21 free fermions in a floor plan of nine rectangles

· A · · ·
B C D E F
G H I · ·

The lettered columns are 2, 2, 3, 1 and 1 wide, and the rows, from the top, 2, 1 and 1 high. Spinless fermions fill the lowest 21 levels λₙ of the continuum −∇² in their union, which has hard walls. Bound each level and the total energy. What would spin change?

Bounds are rounded outwards (lower ones down, upper ones up). Gaps and percentages come from the printed bounds.

With area 20, the Li–Yau bound on the sum is 2π×21²/20 ≥ 138.5. Cutting the region into rectangles, and freeing each side that isn't entirely wall, lowers every level. A rectangle's levels are π² times the sum of (half-waves/length)² along x and y:

piece | size | hard on | levels/π²
A | 2×2 | left, right, top | (1/2)² + (1/4)² = 5/16; (1/2)² + (3/4)² = 13/16; 1 + (1/4)² = 17/16; 1 + (3/4)² = 25/16; too high: (1/2)² + (5/4)² = 29/16
BG | 2×2 | left, bottom, top | (1/4)² + (1/2)² = 5/16; (3/4)² + (1/2)² = 13/16; (1/4)² + 1 = 17/16; (3/4)² + 1 = 25/16; too high: (5/4)² + (1/2)² = 29/16
CH | 2×2 | bottom | 0 + (1/4)² = 1/16; (1/2)² + (1/4)² = 5/16; 0 + (3/4)² = 9/16; (1/2)² + (3/4)² = 13/16; 1 + (1/4)² = 17/16; 0 + (5/4)² = 25/16; 1 + (3/4)² = 25/16; too high: (1/2)² + (5/4)² = 29/16
DI | 3×2 | bottom, top | 0 + (1/2)² = 1/4; (1/3)² + (1/2)² = 13/36; (2/3)² + (1/2)² = 25/36; 0 + 1 = 1; (1/3)² + 1 = 10/9; 1 + (1/2)² = 5/4; (2/3)² + 1 = 13/9; too high: 1 + 1 = 2
EF | 2×1 | right, bottom, top | (1/4)² + 1 = 17/16; (3/4)² + 1 = 25/16; too high: (5/4)² + 1 = 41/16

Hard partitions raise every level:

piece | size | levels/π²
A | 2×2 | (1/2)² + (1/2)² = 1/2; (1/2)² + 1 = 5/4; 1 + (1/2)² = 5/4; 1 + 1 = 2; too high: (1/2)² + (3/2)² = 5/2
BCDGHI | 7×2 | (1/7)² + (1/2)² = 53/196; (2/7)² + (1/2)² = 65/196; (3/7)² + (1/2)² = 85/196; (4/7)² + (1/2)² = 113/196; (5/7)² + (1/2)² = 149/196; (6/7)² + (1/2)² = 193/196; (1/7)² + 1 = 50/49; (2/7)² + 1 = 53/49; (3/7)² + 1 = 58/49; 1 + (1/2)² = 5/4; (4/7)² + 1 = 65/49; (5/7)² + 1 = 74/49; (8/7)² + (1/2)² = 305/196; (6/7)² + 1 = 85/49; (9/7)² + (1/2)² = 373/196; 1 + 1 = 2; too high: (1/7)² + (3/2)² = 445/196
EF | 2×1 | (1/2)² + 1 = 5/4; 1 + 1 = 2; too high: (3/2)² + 1 = 13/4

Crouzeix–Raviart levels μₙ on triangles of diameter at most h give 1/λₙ ≤ 1/μₙ + (0.1893h)² (Liu). This proves λ₂₄ ≥ 20.8, which lets the Lehmann–Goerisch method turn 23 piecewise polynomial Ritz functions into lower bounds. Level by level, there are four lower bounds and two upper ones:

n | ≥ cut | ≥ enclosing 9×4 box | ≥ Liu | ≥ Lehmann | ≤ Ritz | ≤ partitioned
1 | 0.61 | 0.73 | 2.01 | 2.0277 | 2.0278 | 2.67
2 | 2.46 | 1.10 | 3.11 | 3.1335 | 3.1336 | 3.28
3 | 3.08 | 1.71 | 3.73 | 3.7488 | 3.7489 | 4.29
4 | 3.08 | 2.56 | 4.34 | 4.3690 | 4.3692 | 4.94
5 | 3.08 | 2.58 | 5.43 | 5.4684 | 5.4685 | 5.70
6 | 3.56 | 2.95 | 6.98 | 7.0466 | 7.0468 | 7.51
7 | 5.55 | 3.56 | 7.36 | 7.4384 | 7.4385 | 9.72
8 | 6.85 | 3.66 | 9.17 | 9.2789 | 9.2791 | 10.08
9 | 8.01 | 4.41 | 9.78 | 9.9256 | 9.9258 | 10.68
10 | 8.01 | 5.00 | 10.39 | 10.5055 | 10.5057 | 11.69
11 | 8.01 | 5.51 | 10.69 | 10.8297 | 10.8299 | 12.34
12 | 9.86 | 5.67 | 11.34 | 11.4716 | 11.4718 | 12.34
13 | 10.48 | 6.03 | 11.75 | 11.8901 | 11.8903 | 12.34
14 | 10.48 | 6.58 | 12.16 | 12.3216 | 12.3219 | 12.34
15 | 10.48 | 6.64 | 12.68 | 12.8490 | 12.8492 | 13.10
16 | 10.48 | 6.85 | 13.52 | 13.7206 | 13.7209 | 14.91
17 | 10.96 | 7.50 | 14.63 | 14.8631 | 14.8640 | 15.36
18 | 12.33 | 8.41 | 15.55 | 15.8031 | 15.8039 | 17.13
19 | 14.25 | 8.43 | 16.20 | 16.4778 | 16.4787 | 18.79
20 | 15.42 | 8.59 | 16.88 | 17.1824 | 17.1839 | 19.74
21 | 15.42 | 9.93 | 17.48 | 17.8257 | 17.8280 | 19.74

Below, bracketing sums the cut and partitioned columns, and the finer Liu row and the last row sum theirs. The other rows are separate runs. Rows with a polynomial degree use Lehmann–Goerisch and Ritz, on meshes that are plain or graded towards the re-entrant corners. Liu's totals are compared with the last upper bound.

method | size | total ≥ | total ≤ | gap/upper | time
bracketing | 5 and 3 pieces | 172 | 239 | 28% | –
Liu, h = 0.56 | 476 edges | 180.7 | – | 17% | 80 ms
Liu, h = 0.14 | 7952 edges | 215.1 | – | 1.4% | 1.4 s
degree 2 | 141 functions | no bound, as Ritz value 23 is 23.70 | 234.0 | – | 10 ms
degree 3 | 337 functions | 213.1 | 219.5 | 2.9% | 50 ms
degree 3, graded | 643 functions | 214.9 | 219.1 | 1.9% | 90 ms
degree 5, graded | 2721 functions | 218.1771 | 218.1864 | 0.0043% | 0.3 s

With spin ½, the 21 particles can share orbitals.

up, down | lower | upper | share of the polarized energy
20, 1 | 202.37 | 202.39 | 93%
19, 2 | 188.33 | 188.34 | 86%
18, 3 | 175.60 | 175.61 | 80%
17, 4 | 164.16 | 164.18 | 75%
16, 5 | 154.77 | 154.78 | 71%
15, 6 | 148.09 | 148.11 | 68%
14, 7 | 142.68 | 142.70 | 65%
13, 8 | 139.64 | 139.65 | 64%
12, 9 | 137.68 | 137.69 | 63%
11, 10 | 136.71 | 136.72 | 63%